Weighted clusters for the spin-1 Heisenberg model on a 3/8-depleted square lattice, J = (1, 1, 1)

Spins 1 sit on an infinite square lattice with 3/8 of its sites removed. Its 2D cell has five sites (A, B, C, D1, D2), and B(−1,0) is B shifted by (−1,0) cells. Each cell's six bonds form three symmetry classes:
class 1, J₁ = 1: A–B, A–B(−1,0) (making chains)
class 2, J₂ = 1: C–D1, C–D2(0,1) (making three-site paths)
class 3, J₃ = 1: A–D1, A–D2 (making three-site paths)
H = Σ J Sᵢ·Sⱼ counts each bond once, with ħ = 1. Bound the ground-state energy per site, e.

Bounds are rounded outwards (lower ones down, upper ones up). Unless stated otherwise, gaps and percentages come from the printed numbers.

Let c₁, c₂, c₃ be the means of ⟨S·S⟩ over each class. Then e = 0.4 c₁ + 0.4 c₂ + 0.4 c₃. Adding angular momenta shows 2c₂ ≥ −3 on a two-arm star (C, D1, D2(0,1)) and 2c₁ + 2c₃ ≥ −5 on a four-arm star (A, B, D1, D2, B(−1,0)). Multiplying by 0.2 and 0.2 and summing gives e ≥ −1.6000.

Any state bounds e from above. These repeat a unit along the given cell vectors, perhaps with commuting or disjoint gates on top, so that interval arithmetic can evaluate them on the infinite lattice.
optimized unit | repeated by | e ≤
five unentangled spins | (1,0) (0,1) | −1.2 + 10⁻⁶
five spins with 6 commuting gates exp(−iθSᶻSᶻ), one a bond, in local axes | (1,0) (0,1) | −1.4566
one 10-site cluster | (1,0) (0,2) | −1.4431
one 10-site cluster joined by two 3-site gates | (1,0) (0,2) | −1.5092

For Anderson's cluster bound, spread one cell's total couplings, 2 for c₁, 2 for c₂ and 2 for c₃, over the matching terms in a cluster, to make an operator W. Averaged over its symmetry copies, ⟨W⟩ = 5e in the ground state, so e ≥ λ/5 for its lowest eigenvalue λ. The weights can be tuned, and other terms added with weights that cancel over equivalent places, since neither changes that average. These are five of 20 clusters tried with tuned weights, each the best trade-off of bound and simplicity in its size range, except III, picked as a weaker contrast:
I, D1 with its two neighbours and three further sites: D1, A, C, D2(0,1), B, B(−1,0)
II, D1 with its two neighbours and four further sites: D1, A, C, D2, D2(0,1), B, B(−1,0)
III, A with its four neighbours and two further sites: A, B, B(−1,0), D1, D2, C, C(0,−1)
IV, D1 with its two neighbours and five further sites: D1, A, C, D2, D2(0,1), C(0,−1), B, B(−1,0)
V, D1 with its two neighbours and seven further sites: D1, A, C, D2, D2(0,1), C(0,−1), B, B(−1,0), A(1,0), A(−1,0)

The table has certified lower bounds on e, with the number of free weights in brackets. The gap is from a row's best bound to the best trial state's energy, relative to that energy's magnitude, 1.5092.
cluster | sites | bonds by class | equal weights | tuned weights | added pair terms | added four-site terms | gap | seconds
I | 6 | 2+2+1 | −1.6392 | −1.6225 (1) | −1.6225 (2) | none free | 7.5% | 0.2
II | 7 | 2+2+2 | −1.5694 | −1.5609 (2) | −1.5481 (6) | −1.5481 (9) | 2.6% | 0.5
III | 7 | 2+2+2 | −1.6354 | none free | none free | none free | 8.4% | <0.1
IV | 8 | 2+3+2 | −1.5756 | −1.5581 (3) | −1.5472 (14) | −1.5472 (42) | 2.5% | 2
V | 10 | 4+3+2 | −1.6652 | −1.5579 (4) | −1.5470 (20) | not run | 2.5% | 32
On V, tuned weights close 69% of the gap from −1.6652 and added pair terms 7.0%. The 6 sites of I beat the 7 of III by 0.0129.

Number the sites of IV from 1 to 8. Each row's terms share its weight evenly.
for | terms | equal weight | mean in a ground state of that W | tuned weight
c₁ | 2–7, 2–8 | 2 | −1.286 | 2
c₂ | 1–3 | 2/3 | −1.293 | 1.1
c₂ | 3–5 | 2/3 | −1.611 | 0.7
c₂ | 4–6 | 2/3 | −1.669 | 0.2
c₃ | 1–2 | 1 | −1.164 | 1.2
c₃ | 2–4 | 1 | −1.093 | 0.8
Equal weights let c₂ be −1.669 on 4–6 but −1.293 on the equivalent 1–3. Tuning gives these two terms the weights 0.20 and 1.1, and both means become −1.460 in a mixture of the tuned W's lowest states. For total Sᶻ = 0, 1, 2, 3, 4, W's lowest levels are −7.7922, −7.7922, −7.7922, −7.6173, −7.3248, and no other sector goes below the least of them. With these rounded weights, interval Cholesky factorization proves W ≥ −7.7922, so e ≥ −1.5585. The table's −1.5581 comes from a separate certificate, with the weights tuned to seven decimals.

That optimum still tells apart operators that the lattice makes equivalent. Added terms equalize the sets (a) and (b) in turn, each the best of up to four tried, using two of the eleven further free weights.
set | added terms | mean just before its turn | weight
(a) | S·S on 3–7, 3–8 | −0.765 | 0.167
(a) | S·S on 6–7, 6–8 | −1.158 | −0.167
(b) | S·S on 1–6 | −0.842 | −0.07
(b) | S·S on 3–4 | −0.729 | 0.07
The six earlier weights are now 2, 1.004, 0.733, 0.263, 1.032, 0.968. With this rounding, W ≥ −7.7375, so e ≥ −1.5475, a gain of 0.011. With unrounded weights, the two steps bring 92% and 8% of the gain. The table's −1.5472 comes from a separate certificate, with all 14 free weights tuned to seven decimals.

The best lower bound is the table's entry for V with added pair terms, whose certificate isn't printed. So −1.5470 ≤ e ≤ −1.5092, which is 0.3092 to 0.3470 below the unentangled state's −1.2. Quantum Monte Carlo on 900 sites at temperature 1/20 gives an uncertified −1.5155 ± 0.0002, 83% of the way from the lower bound to the upper.
uncertified mean | optimum of cluster V | best trial state | difference × coefficient in e
c₁ | −1.2721 | −1.1974 | 0.0299
c₂ | −1.4398 | −1.4292 | 0.0042
c₃ | −1.1555 | −1.1466 | 0.0036
The last column adds up to 0.0377, which differs from cluster V's gap of 0.0378 owing to rounding.

Retuning cluster IV, without added terms, at other values of J₂ gives these bounds, beside its uncertified means:
J₂ | e ≥ | c₁ | c₂ | c₃
0.25 | −1.1296 | −1.26 | −1.36 | −1.22
0.5 | −1.2692 | −1.27 | −1.42 | −1.19
0.75 | −1.4127 | −1.28 | −1.45 | −1.17
1.25 | −1.7046 | −1.28 | −1.47 | −1.14
1.5 | −1.8518 | −1.28 | −1.47 | −1.13
2 | −2.1475 | −1.29 | −1.48 | −1.12
Used as a trial state at another J₂, the original ground state has energy e + (0.4 c₂)(J₂ − 1), which can't be below that row's bound. Since e ≤ −1.5092, J₂ = 2 gives c₂ ≥ (−2.1475 + 1.5092)/0.4 ≥ −1.596 and J₂ = 0.25 gives c₂ ≤ (−1.1296 + 1.5092)/(−0.3) ≤ −1.265.